The order of the low levels of two electrons on two charges 3/2 at R = 1.5 bohr

Two electrons move in the continuum around fixed point charges: X(1) and X(2) are a distance R apart, where R = 1.5. In atomic units Ĥ = h₁ + h₂ + 1/r₁₂, with h = −∇²/2 − (3/2)/r_X(1) − (3/2)/r_X(2). Energies omit the Coulomb energy among the centres, (9/4)/1.5 = 1.5. The point group is D∞h, of whose rotations about the z axis only multiples of 45° are used to sort the states. Levels are numbered 1¹Σg⁺, 2¹Σg⁺, … in each sector. How much of their order can be proved?

Bounds are rounded outwards (lower ones down, upper ones up). Gaps come from the printed numbers.

The states of h below −0.219 are counted by the eigenvalues above 1 of its Birman–Schwinger kernel. Expanding that in 1300 Sturmians, with a bound on the rest, shows that eigenvalue number 31 is at most 0.943, so there are only 30: 6×σg + 4×σu + 4×πu + 2×πg + 2×δg + δu + φu. Gaussian orbitals |i⟩ approximate those, and 2×σg + πg + σu + πu more allow for correlation. Bounds on their residuals prove h ≥ Σ eᵢ|i⟩⟨i| − 0.219(1 − P), where P projects on all 37. These are the main ones used below, with their radius about the centre of charge and their e:

orbital | √⟨r²⟩ | e
1σg | 1.10 | −2.3500
1σu | 1.47 | −1.5348
1πu | 2.21 | −0.9397
2σg | 3.08 | −0.7851
2σu | 3.9 | −0.5760
3σg | 3.4 | −0.5403
1πg | 3.7 | −0.5120

Without repulsion a configuration has its bare energy, the sum of its e. A state with an electron outside P is only known to lie above −2.3500 − 0.219 = −2.5690, a ceiling on every bound from these orbitals. Bazley's projection restores part of the repulsion: by Cauchy–Schwarz, 1/r₁₂ is at least the operator that is (Q r₁₂ Q)⁻¹ on a set Q of configurations and 0 elsewhere, so that replacement lowers every level. Here Q holds all 1369 products, and the true Ĥ in the same space gives upper bounds (15 s). Each gap is relative to the level's distance below the one-electron ion at −2.350.

level | leading configuration (uncertified) | its bare energy | lower | upper | gap
1¹Σg⁺ | (1σg)² 95% | −2.3500 − 2.3500 = −4.7000 | −3.899 | −3.861 | 2.5%
1³Σu⁺ | 1σg 1σu 98% | −2.3500 − 1.5348 = −3.8848 | −3.345 | −3.335 | 1.0%
1¹Σu⁺ | 1σg 1σu 85% | −2.3500 − 1.5348 = −3.8848 | −3.054 | −2.998 | 8.6%
1³Πu | 1σg 1πu 92% | −2.3500 − 0.9397 = −3.2897 | −2.848 | −2.838 | 2.0%
1¹Πu | 1σg 1πu 82% | −2.3500 − 0.9397 = −3.2897 | −2.802 | −2.784 | 4.1%
1³Σg⁺ | 1σg 2σg 92% | −2.3500 − 0.7851 = −3.1351 | −2.793 | −2.788 | 1.1%
2¹Σg⁺ | 1σg 2σg 82% | −2.3500 − 0.7851 = −3.1351 | −2.760 | −2.748 | 3.0%
2³Σu⁺ | 1σg 2σu 84% | −2.3500 − 0.5760 = −2.9260 | −2.651 | −2.644 | 2.4%
2¹Σu⁺ | 1σg 2σu 59% | −2.3500 − 0.5760 = −2.9260 | −2.628 | −2.611 | 6.5%
3¹Σg⁺ | 1σg 3σg 71% | −2.3500 − 0.5403 = −2.8903 | −2.595 | −2.587 | 3.4%
2³Σg⁺ | 1σg 3σg 72% | −2.3500 − 0.5403 = −2.8903 | −2.591 | −2.584 | 3.0%
1¹Πg | 1σg 1πg 73% | −2.3500 − 0.5120 = −2.8620 | −2.583 | −2.577 | 2.6%
1³Πg | 1σg 1πg 74% | −2.3500 − 0.5120 = −2.8620 | −2.583 | −2.577 | 2.6%

The same calculation puts every other level at −2.571 or above, so exactly 5·1 + 2·2 + 4·3 + 2·6 = 33 states lie lower, counting each level's spin and spatial degeneracy. The proved order is 1¹Σg⁺ < 1³Σu⁺ < 1¹Σu⁺ < 1³Πu < {1¹Πu, 1³Σg⁺} < 2¹Σg⁺ < 2³Σu⁺ < 2¹Σu⁺ < {3¹Σg⁺, 2³Σg⁺} < {1¹Πg, 1³Πg}, with overlapping enclosures in braces.

Separate Temple–Lehmann bounds with correlated Gaussians narrow 1¹Σg⁺ to [−3.8653976, −3.86539521], 1³Σu⁺ to [−3.33687434, −3.33686681], 1¹Σu⁺ to [−3.00802298, −3.00801646] and 2¹Σg⁺ to [−2.751143, −2.751119].

Where one configuration makes up at least half of both a triplet and a singlet of the same symmetry, the best of these enclosures test Hund's rule. The means are those of the pure configuration in each spin:

configuration | levels | ⟨r₁₂⟩ | ⟨1/r₁₂⟩ | singlet − triplet | lower level
1σg 1σu | 1³Σu⁺, 1¹Σu⁺ | 2.01, 1.32 | 0.571, 1.03 | [0.32884383, 0.32885788] | triplet
1σg 1πu | 1³Πu, 1¹Πu | 2.40, 2.15 | 0.490, 0.604 | [0.036, 0.064] | triplet
1σg 2σg | 1³Σg⁺, 2¹Σg⁺ | 3.08, 3.02 | 0.377, 0.453 | [0.036857, 0.041881] | triplet
1σg 2σu | 2³Σu⁺, 2¹Σu⁺ | 3.83, 3.82 | 0.313, 0.357 | [0.016, 0.040] | triplet
1σg 3σg | 2³Σg⁺, 3¹Σg⁺ | 3.30, 3.29 | 0.365, 0.389 | [−0.011, 0.004] | undecided
1σg 1πg | 1³Πg, 1¹Πg | 3.55, 3.54 | 0.335, 0.348 | [−0.006, 0.006] | undecided